How much frustration a ferromagnet on a 1/9-depleted triangular lattice survives, J = (J₁, −1, −0.5)

Spins 1/2 sit on an infinite triangular lattice with 1/9 of its sites removed. Its 2D cell has eight sites (A1, A2, B1 to B6), and B2(1,0) is B2 shifted by (1,0) cells. Each cell's 21 bonds form three symmetry classes:
class 1, J₁ > 0: B1–B2(1,0), B1–B4, B2–B6, B3–B5, B3–B6(0,1), B4–B5(1,−1) (making hexagons)
class 2, J₂ = −1: A1–B1, A1–B2, A1–B3, A1–B4, A1–B5, A1–B6, A2–B1, A2–B2(1,0), A2–B3, A2–B4(0,1), A2–B5(1,0), A2–B6(0,1) (making a connected net)
class 3, J₃ = −0.5: B1–B3, B2–B5, B4–B6 (making dimers)
H = Σ J Sᵢ·Sⱼ counts each bond once, with ħ = 1. Bound J₁*, the largest J₁ at which the fully polarized state is a ground state.

Bounds are rounded outwards (lower ones down, upper ones up), and a tiny safety margin can shift even round values. Gaps come from the printed bounds.

Let p₁, p₂, p₃ average the singlet projector Π = 1/4 − S·S by class. A cell's energy exceeds the polarized state's by −6J₁p₁ + 12p₂ + 1.5 p₃. Three spins obey aΠ₁₂ + bΠ₂₃ ≥ Π₁₃/(1/a + 1/b) for a, b > 0, like conductances in series. The path B1–A2–B2(1,0) spans a class-1 bond. Sharing each ferromagnetic coupling among that path's symmetry copies gives 1 to each of its two class-2 bonds. So J₁* ≥ 1/(2 × 1) = 1/2.

To test a magnon, tilt the spins by small angles proportional to u = 3, −3, −2, −2, 2, 9, 2, 9 on A1, A2, B1, B2, B3, B4, B5, B6, changing sign with each step along the second axis. A bond's Π is then proportional to (Δu)², and by class Σ(Δu)² is 4 × 11² = 484, 4 × 1² + 4 × 5² + 4 × 6² = 248 and 2 × 4² = 32. So J₁* ≤ (248 + 0.5 × 32)/484 = 6/11 < 0.546.

A search for compact bound states of two, three or four magnons found none that beats one magnon.

Spread the coefficients of −6J₁p₁ + 12p₂ + 1.5 p₃ over a cluster to make an operator W, perhaps with added terms whose weights cancel over equivalent places. If W ≥ 0, then summing its symmetry copies shows that no state lies below the polarized one, so J₁* ≥ J₁. Here are two of 24 clusters tried with tuned weights, each the best trade-off of bound and simplicity in its size range:
I, A1 with three of its six neighbours: A1, B4, B6, B1
II, A1 with its six neighbours: A1, B1, B2, B3, B4, B5, B6
The table has the best J₁ at which a search by Newton's method certified each, to 0.001, with the number of free weights in brackets.
cluster | sites | equal weights | tuned weights | added pair terms | added four-site terms | gap relative to 0.546 | seconds
I | 4 | 0.373 | 0.499 (2) | none free | none free | 8.6% | 0.1
II | 7 | 0.545 | none free | none free | none free | 0.18% | <0.1

At J₁ = 0.54, number the sites of II from 1 to 7 and share out these weights evenly:
Π, class 1, total −3.24: −3.24 over 2–5, 3–7, 4–6
Π, class 2, total 12: 12 over 1–2, 1–3, 1–4, 1–5, 1–6, 1–7
Π, class 3, total 1.5: 1.5 over 2–4, 3–6, 5–7
Interval Cholesky factorization proves W ≥ 0.010 outside the polarized multiplet, where it vanishes, so J₁* ≥ 0.54. The table's 0.545 comes from a separate certificate at that J₁, with equal weights.

The best lower bound is the table's entry for II with equal weights, whose certificate isn't printed. So 0.545 ≤ J₁* ≤ 0.546. The two sides are only 0.001 apart.